Exact dimer ground states of a spin-½ chain with two dimers per cell

Each cell n ∈ ℤ has spins aₙ, bₙ, cₙ and dₙ of length ½ (ħ = 1), in that order. With Tₙ = aₙ + bₙ and Uₙ = cₙ + dₙ,

H = D + λV, D = Σₙ [0.5 Tₙ² + 0.5 Uₙ²], V = Σₙ [dₙ·Tₙ₊₁ − cₙ·Tₙ + aₙ·Uₙ − aₙ₊₁·Uₙ].

Singlets on these dimers have energy 0. Bracket the range −λ₋ ≤ λ ≤ λ₊ in which no state is lower.

Bounds are rounded outwards (lower ones down, upper ones up), but values after ≈ are rounded to the nearest. Percentages come from the printed bounds.

If C is a spin, or a sum of spins, outside a dimer of total spin T, and has length at most ℓ, then −r T²/2 ≤ C·T ≤ ℓ T²/2, with r = 1 for ℓ = ½ and ℓ + 1 otherwise, the triplet being the worst case. H ≥ 0 as long as each dimer's term in D pays for its terms in λV.

For λ > 0, the terms of V, grouped by dimer, obey dₙ₋₁·Tₙ − cₙ·Tₙ ≥ −(1 + 1/2) Tₙ²/2 and aₙ·Uₙ − aₙ₊₁·Uₙ ≥ −(1 + 1/2) Uₙ²/2, so λ₊ ≥ 2/3. H is also the sum of the translates of

0.25 T₁² + 0.25 T₂² + 0.5 U₁² + λ[d₁·T₂ − c₁·T₁ + a₁·U₁ − a₂·U₁],

which on a₁…b₂ first turns negative at |λ| = 1.7321 for total spin 0, 0.7947 for 1 and 1.0000 for 2 (and no sooner for any other), so λ₊ ≥ 0.794.

Any state with ⟨λV⟩ < 0 wins once |λ| > ⟨D⟩/|⟨V⟩|. Trial states that gained little or nothing are left out. As a product state that repeats every two cells, couple a₁ + b₂ (spin 1) with d₁ to total spin ½, pointing up, so that, for example, ⟨a₁·d₁⟩ = −1/2, ⟨aᶻ₁⟩ = 1/3 and ⟨dᶻ₁⟩ = −1/6; likewise a₂ + b₃ with d₂, pointing down; point c₂ up and c₁ down. Per cell this has ⟨D⟩ = 53/36 and ⟨V⟩ = −4/3, so λ₊ ≤ 53/48 ≈ 1.1042. The best state of a finite run, with singlets elsewhere, gives λ₊ ≤ 1.0418 on c₁…d₂ (total spin 1), 0.9528 on a₁…d₂ (1), 0.9084 on a₁…b₃ (1) and 0.8909 on a₁…d₃ (1). Matrix-product states of bond dimension χ give λ₊ ≤ 0.61476/0.70537 ≤ 0.8716 (χ = 8), 0.41668/0.48385 ≤ 0.8612 (χ = 16) and 0.40058/0.46579 ≤ 0.8601 (χ = 32). Sharing each term among its copies in a cluster, equally or optimally, gives these lower bounds on λ₊:

best cluster tried of each length | equal shares | optimized | short of 0.8601 by | time
a₁…b₂ | 0.794 | 0.794 | 7.7% | 0.02 s
d₁…b₃ | 0.614 | 0.798 | 7.2% | 0.05 s
c₁…b₃ | 0.617 | 0.810 | 5.8% | 0.06 s
a₁…a₃ | 0.654 | 0.8119 | 5.6% | 0.1 s
a₁…b₃ | 0.752 | 0.829 | 3.6% | 0.2 s
d₁…b₄ | 0.663 | 0.8299 | 3.5% | 0.9 s
c₁…b₄ | 0.705 | 0.834 | 3.0% | 5 s

So 0.834 ≤ λ₊ ≤ 0.8601. The lower bound comes from the row c₁…b₄, and the upper from the state with χ = 32, by separate certificates that are not printed.

For λ < 0, the terms of −V, grouped by dimer, obey cₙ·Tₙ − dₙ₋₁·Tₙ ≥ −(1 + 1/2) Tₙ²/2 and aₙ₊₁·Uₙ − aₙ·Uₙ ≥ −(1 + 1/2) Uₙ²/2, so λ₋ ≥ 2/3. H is also the sum of the translates of

0.25 T₁² + 0.25 T₂² + 0.5 U₁² + λ[d₁·T₂ − c₁·T₁ + a₁·U₁ − a₂·U₁],

which on a₁…b₂ first turns negative at |λ| = 1.7321 for total spin 0, 0.7947 for 1 and 1.0000 for 2 (and no sooner for any other), so λ₋ ≥ 0.794.

As a product state that repeats every two cells, couple b₁ + a₂ (spin 1) with c₁ to total spin ½, pointing down, so that, for example, ⟨b₁·c₁⟩ = −1/2, ⟨bᶻ₁⟩ = −1/3 and ⟨cᶻ₁⟩ = 1/6; likewise b₂ + a₃ with c₂, pointing up; point d₁ up and d₂ down. Per cell this has ⟨D⟩ = 53/36 and ⟨V⟩ = 4/3, so λ₋ ≤ 53/48 ≈ 1.1042. Finite runs give λ₋ ≤ 1.0418 on c₁…d₂ (total spin 1), 0.9528 on a₁…d₂ (1), 0.9084 on a₁…b₃ (1) and 0.8909 on a₁…d₃ (1). Matrix-product states give λ₋ ≤ 0.62040/0.71193 ≤ 0.8715 (χ = 8), 0.41547/0.48250 ≤ 0.8611 (χ = 16) and 0.39952/0.46457 ≤ 0.86 (χ = 32). Clusters give these lower bounds on λ₋:

best cluster tried of each length | equal shares | optimized | short of 0.86 by | time
a₁…b₂ | 0.794 | 0.794 | 7.7% | 0.02 s
a₁…c₂ | 0.614 | 0.798 | 7.2% | 0.03 s
a₁…d₂ | 0.617 | 0.810 | 5.8% | 0.05 s
c₁…c₃ | 0.669 | 0.811 | 5.7% | 0.08 s
a₁…b₃ | 0.752 | 0.829 | 3.6% | 0.2 s
a₁…c₃ | 0.663 | 0.8299 | 3.5% | 0.8 s
a₁…d₃ | 0.705 | 0.834 | 3.0% | 4 s

So 0.834 ≤ λ₋ ≤ 0.86. The lower bound comes from the row a₁…d₃, and the upper from the state with χ = 32, by separate certificates that are not printed.